Effective mass along ∇x from the ground state's density, in a monoclinic lattice with space group P2₁

In the infinite continuum, H = −∇² + (∇²√ρ)/√ρ has ground state √ρ, where

ρ = 1 + 0.15 C₁ + 0.15 C₂ + 0.4 C₃ + 0.7 C₄
C₁ = cos x
C₂ = cos z
C₃ = sin x sin y
C₄ = cos y sin z

The coordinates are the phases of the reciprocal basis vectors, in which ∇² = ∂x² + 0.5∂x∂z + 1.25∂y² + 1.5∂z². For small k along ∇x the lowest band is φ|k|². Bound φ = m/m*, which is also a mean-field condensate's superfluid fraction at this density.

Bounds and percentage ranges are rounded outwards (lower limits down, upper ones up). Percentages come from the printed numbers.

For periodic u, the state √ρ exp(iκ(x + u)) has energy κ²J, where J = ⟨ρ|∇(x + u)|²⟩ is a mean over the cell. The best u is exact to order κ², so φ = min J. Subdividing the cell proves 0.12 ≤ ρ ≤ 1.88, so φ ≥ 0.12. By Cauchy–Schwarz, any conserved current also gives a lower bound. A uniform one gives φ ≥ 1/⟨1/ρ⟩ ≥ 0.74. At fixed x, ρ averages to 1 + 0.15 cos x, so the best u(x) gives the harmonic mean of that, φ ≤ 0.989.

Any u has a residual r = ∇·ρ∇(x + u), and correcting it would lower J by exactly ⟨r (−∇·ρ∇)⁻¹ r⟩. Replacing ρ there by its extremes puts the minimum between J − R/0.12 and J − R/1.88, where R = ⟨r (−∇²)⁻¹ r⟩. These 20 waves are needed, with −∇²f = tf:

wave | t | mean square
f₁ = sin x | 1 | 1/2
f₂ = sin z | 1.5 | 1/2
f₃ = cos x sin y | 2.25 | 1/4
f₄ = cos y cos z | 2.75 | 1/4
f₅ = cos y | 1.25 | 1/2
f₆ = sin y | 1.25 | 1/2
f₇ = sin(x − z) | 2 | 1/2
f₈ = sin(x + z) | 3 | 1/2
f₉ = cos(x − z) cos y | 3.25 | 1/4
f₁₀ = cos(x − z) sin y | 3.25 | 1/4
f₁₁ = sin 2x | 4 | 1/2
f₁₂ = cos(x + z) cos y | 4.25 | 1/4
f₁₃ = cos(x + z) sin y | 4.25 | 1/4
f₁₄ = cos 2x sin y | 5.25 | 1/4
f₁₅ = sin 2z | 6 | 1/2
f₁₆ = sin(x − z) sin 2y | 7 | 1/4
f₁₇ = cos y cos 2z | 7.25 | 1/4
f₁₈ = sin(x + z) sin 2y | 8 | 1/4
f₁₉ = sin 2x cos 2y | 9 | 1/4
f₂₀ = cos 2y sin 2z | 11 | 1/4

∇x·∇C₁ = −f₁, ∇x·∇C₂ = −0.25 f₂, ∇x·∇C₃ = f₃ and ∇x·∇C₄ = 0.25 f₄. So u = 0 has r = −0.15 f₁ − 0.0375 f₂ + 0.4 f₃ + 0.175 f₄ and R = 0.15²×(1/2)/1 + 0.0375²×(1/2)/1.5 + 0.4²×(1/4)/2.25 + 0.175²×(1/4)/2.75 ≈ 0.032281, giving 0.730 ≤ φ ≤ 0.983, which gains nothing from below. Next vary u in f₁, f₂, f₃ and f₄.

−∇·(C₁∇f₁) = f₁₁
−∇·(C₂∇f₁) = (3/8) f₇ + (5/8) f₈
−∇·(C₃∇f₁) = −f₁₄
−∇·(C₄∇f₁) = (3/8) f₉ − (5/8) f₁₂
−∇·(C₁∇f₂) = −(5/8) f₇ + (7/8) f₈
−∇·(C₂∇f₂) = (3/2) f₁₅
−∇·(C₃∇f₂) = (5/8) f₁₀ − (7/8) f₁₃
−∇·(C₄∇f₂) = −(3/2) f₁₇
−∇·(C₁∇f₃) = (5/8) f₆ + (13/8) f₁₄
−∇·(C₂∇f₃) = f₁₀ + (5/4) f₁₃
−∇·(C₃∇f₃) = (1/2) f₁₁ − (9/8) f₁₉
−∇·(C₄∇f₃) = −(13/16) f₁₆ + (15/16) f₁₈
−∇·(C₁∇f₄) = (5/4) f₉ + (3/2) f₁₂
−∇·(C₂∇f₄) = (5/8) f₅ + (17/8) f₁₇
−∇·(C₃∇f₄) = (15/16) f₁₆ + (17/16) f₁₈
−∇·(C₄∇f₄) = (3/4) f₁₅ + (11/8) f₂₀

With coefficients c₁, c₂, c₃ and c₄, J = 1 + 0.15 c₁ + 0.0375 c₂ − 0.2 c₃ − 0.0875 c₄ + 0.5 c₁² + 0.75 c₂² + 0.5625 c₃² + 0.6875 c₄². Near its minimum, u = −0.15 f₁ − 0.02 f₂ + 0.18 f₃ + 0.06 f₄ has J ≈ 0.9678 and
r = −0.0075 f₂ − 0.005 f₃ + 0.01 f₄ − 0.005625 f₅ − 0.016875 f₆ + 0.0065625 f₇ + 0.0166875 f₈ + 0.028125 f₉ − 0.022 f₁₀ − 0.0135 f₁₁ − 0.079125 f₁₂ − 0.04075 f₁₃ − 0.103875 f₁₄ − 0.027 f₁₅ + 0.079875 f₁₆ − 0.040125 f₁₇ − 0.143625 f₁₈ + 0.081 f₁₉ − 0.05775 f₂₀.
Then R ≈ 0.00256 (its largest parts being 25% from f₁₈, 20% from f₁₄ and 14% from f₁₂), so 0.946 ≤ φ ≤ 0.967. The best u has the symmetry of ∇x·∇ρ, and all such waves up to a cutoff give:

symmetrized waves in u | J ≤ | φ ≥ | φ ≤ | width/(1 − φ) | time
9 with t ≤ 2.75 | 0.968 | 0.947 | 0.967 | 56% | 1 ms
20 with t ≤ 5.75 | 0.967 | 0.954 | 0.966 | 34% | 0.8 ms
47 with t ≤ 9.25 | 0.9650 | 0.9616 | 0.9648 | 9.0% | 1 ms
104 with t ≤ 16.75 | 0.9646 | 0.9634 | 0.9645 | 3.1% | 2 ms
234 with t ≤ 28 | 0.96437 | 0.96416 | 0.96436 | 0.56% | 4 ms
469 with t ≤ 45 | 0.964332 | 0.964292 | 0.964329 | 0.10% | 13 ms

So 1.036990 ≤ m*/m ≤ 1.037031. Second order in ρ − 1 gives 1 − 0.032281, which is provably too high, by 9.5% to 9.6% of 1 − φ. Along ∇y, φ lies in [0.9121, 0.9123], so that direction is heavier. Along ∇z, φ lies in [0.9099, 0.9102], so that direction is heavier.

Changing the modulation gives:

ρ | second order | certified φ
1 + 0.075 C₁ + 0.075 C₂ + 0.2 C₃ + 0.35 C₄ | 0.9919 | [0.9917, 0.9918]
1 + 0.15 C₂ + 0.4 C₃ + 0.7 C₄ | 0.9790 | [0.9769, 0.9770]
1 + 0.15 C₁ + 0.4 C₃ + 0.7 C₄ | 0.9682 | [0.9651, 0.9653]
1 + 0.15 C₁ + 0.15 C₂ + 0.7 C₄ | 0.9855 | [0.9844, 0.9845]
1 + 0.15 C₁ + 0.15 C₂ + 0.4 C₃ | 0.9705 | [0.9693, 0.9694]